Bottom of the lowest band, from local energies, in a tetragonal lattice with space group P4̄n2

A particle in the infinite continuum has H = −∇² + V, where

V = 0.5 C₁ − 0.4 C₂ + C₃
C₁ = cos x cos z + cos y cos z
C₂ = cos x sin z − cos y sin z
C₃ = sin x sin y sin z

The coordinates are the phases bᵢ·r of the cell's reciprocal basis, so ∇² = ∂x² + ∂y² + 1.5∂z², with energies in units of ħ²b₁²/2m. Reciprocal vectors G = (h, j, l) have integer entries, and |G|² = h² + j² + 1.5l². Bound the least energy E₀, which is measured from V's mean.

Bounds and percentage ranges are rounded outwards (lower limits down, upper ones up). Percentages come from the printed numbers.

Term by term V ≥ −(0.5×2 + 0.4×2 + 1×1) = −2.8, and subdividing the cell proves V ≥ v = −1.17. To improve on E₀ ≥ −1.17, write H = (∇ + ∇S)†·(∇ + ∇S) + ε, with S real and periodic. Here ε = V + ∇²S − |∇S|² is the local energy of exp(−S). The first term is nonnegative and annihilates exp(−S), so min ε ≤ E₀ ≤ max ε (Barta).

Build S from C₁, C₂ and C₃. Each symmetrized wave C below has −∇²C = tC, so its coefficient in ∇Cᵢ·∇Cⱼ is that in CᵢCⱼ times (tᵢ + tⱼ − t)/2.

wave | t | size at most
C₁ | 2.5 | 2
C₂ | 2.5 | 2
C₃ | 3.5 | 1
C₄ = cos x cos y | 2 | 1
C₅ = cos 2x + cos 2y | 4 | 2
C₆ = sin 2x sin y − sin x sin 2y | 5 | 2
C₇ = cos 2z | 6 | 1
C₈ = cos 2x cos 2y | 8 | 1
C₉ = cos x cos y cos 2z | 8 | 1
C₁₀ = cos 2x cos 2z + cos 2y cos 2z | 10 | 2
C₁₁ = cos 2x sin 2z − cos 2y sin 2z | 10 | 2
C₁₂ = sin 2x sin y cos 2z − sin x sin 2y cos 2z | 11 | 2
C₁₃ = sin 2x sin y sin 2z + sin x sin 2y sin 2z | 11 | 2
C₁₄ = cos 2x cos 2y cos 2z | 14 | 1

C₁² = 1/2 + C₄ + (1/4) C₅ + (1/2) C₇ + C₉ + (1/4) C₁₀, so |∇C₁|² = 5/4 + (3/2) C₄ + (1/8) C₅ − (1/4) C₇ − (3/2) C₉ − (5/8) C₁₀
C₁C₂ = (1/4) C₁₁, so ∇C₁·∇C₂ = −(5/8) C₁₁
C₁C₃ = (1/4) C₁₃, so ∇C₁·∇C₃ = −(5/8) C₁₃
C₂² = 1/2 − C₄ + (1/4) C₅ − (1/2) C₇ + C₉ − (1/4) C₁₀, so |∇C₂|² = 5/4 − (3/2) C₄ + (1/8) C₅ + (1/4) C₇ − (3/2) C₉ + (5/8) C₁₀
C₂C₃ = (1/4) C₆ − (1/4) C₁₂, so ∇C₂·∇C₃ = (1/8) C₆ + (5/8) C₁₂
C₃² = 1/8 − (1/8) C₅ − (1/8) C₇ + (1/8) C₈ + (1/8) C₁₀ − (1/8) C₁₄, so |∇C₃|² = 7/16 − (3/16) C₅ − (1/16) C₇ − (1/16) C₈ − (3/16) C₁₀ + (7/16) C₁₄

For S = s₁C₁ + s₂C₂ + s₃C₃, ε has mean −1.25 s₁² − 1.25 s₂² − 0.4375 s₃², and its terms include C₁ times 0.5 − 2.5 s₁, C₂ times −0.4 − 2.5 s₂ and C₃ times 1 − 3.5 s₃.

The coefficients 0.2, −0.16 and 2/7 would make ∇²S cancel V. Tuned for a term-by-term estimate, S = 0.2 C₁ − 0.16 C₂ + 0.28 C₃ gives
ε = −0.1163 + 0.02 C₃ − 0.0216 C₄ + 0.0065 C₅ + 0.0112 C₆ + 0.0085 C₇ + 0.0049 C₈ + 0.0984 C₉ + 0.0237 C₁₀ − 0.04 C₁₁ + 0.056 C₁₂ + 0.07 C₁₃ − 0.0343 C₁₄.
The waves add up to at most 0.6025 in size, so E₀ ≥ −0.719.

Tuned for the true minimum, S = 0.17 C₁ − 0.14 C₂ + 0.26 C₃ gives
ε = −0.0902 + 0.075 C₁ − 0.05 C₂ + 0.09 C₃ − 0.01395 C₄ + 0.0066125 C₅ + 0.0091 C₆ + 0.00655 C₇ + 0.004225 C₈ + 0.07275 C₉ + 0.0184875 C₁₀ − 0.02975 C₁₁ + 0.0455 C₁₂ + 0.05525 C₁₃ − 0.029575 C₁₄.
Subdivision proves −0.231 ≤ ε ≤ 0.16 everywhere.

Since min ε is concave in S, it can be maximized numerically, and then proved by subdivision. The listed waves join S in order of their terms' sizes in the last ε above. The shortfall is measured from the upper end of −0.11446 ≤ E₀ ≤ −0.11445, which Ritz's method and a Schur complement give in 566 fully symmetric functions (the ground state is positive, so it has that symmetry).

waves in S | rounded coefficients of C₁, C₂, C₃ | E₀ ≥ | relative shortfall | time
C₁, C₂ and C₃ | 0.17, −0.13, 0.26 | −0.229 | 100% | 0.2 s
+ C₁₂, C₁₃ | 0.17, −0.14, 0.27 | −0.206 | 80% | 0.4 s
+ C₉, C₁₀, C₁₁ | 0.19, −0.15, 0.27 | −0.161 | 41% | 0.5 s
+ C₄, C₅, C₆, C₇, C₈, C₁₄ | 0.19, −0.15, 0.28 | −0.128 | 12% | 0.6 s
+ 14 more from the previous row's ε | 0.20, −0.16, 0.28 | −0.1179 | 3.0% | 0.9 s

Add one wave to C₁, C₂ and C₃ and optimize again, for six of the eleven others. C₁₁ with a rounded coefficient of −0.0013 gives E₀ ≥ −0.226 (removing 2.6% of the shortfall) and C₁₃ with 0.0010 gives −0.224 (4.4%). C₉, C₁₀, C₁₂ and C₁₄ each remove little or nothing.

Second-order perturbation theory gives −0.5²×(1/2)/2.5 − 0.4²×(1/2)/2.5 − 1²×(1/8)/3.5 ≈ −0.117714, which is provably too low, by 2.8% to 2.9% of |E₀|.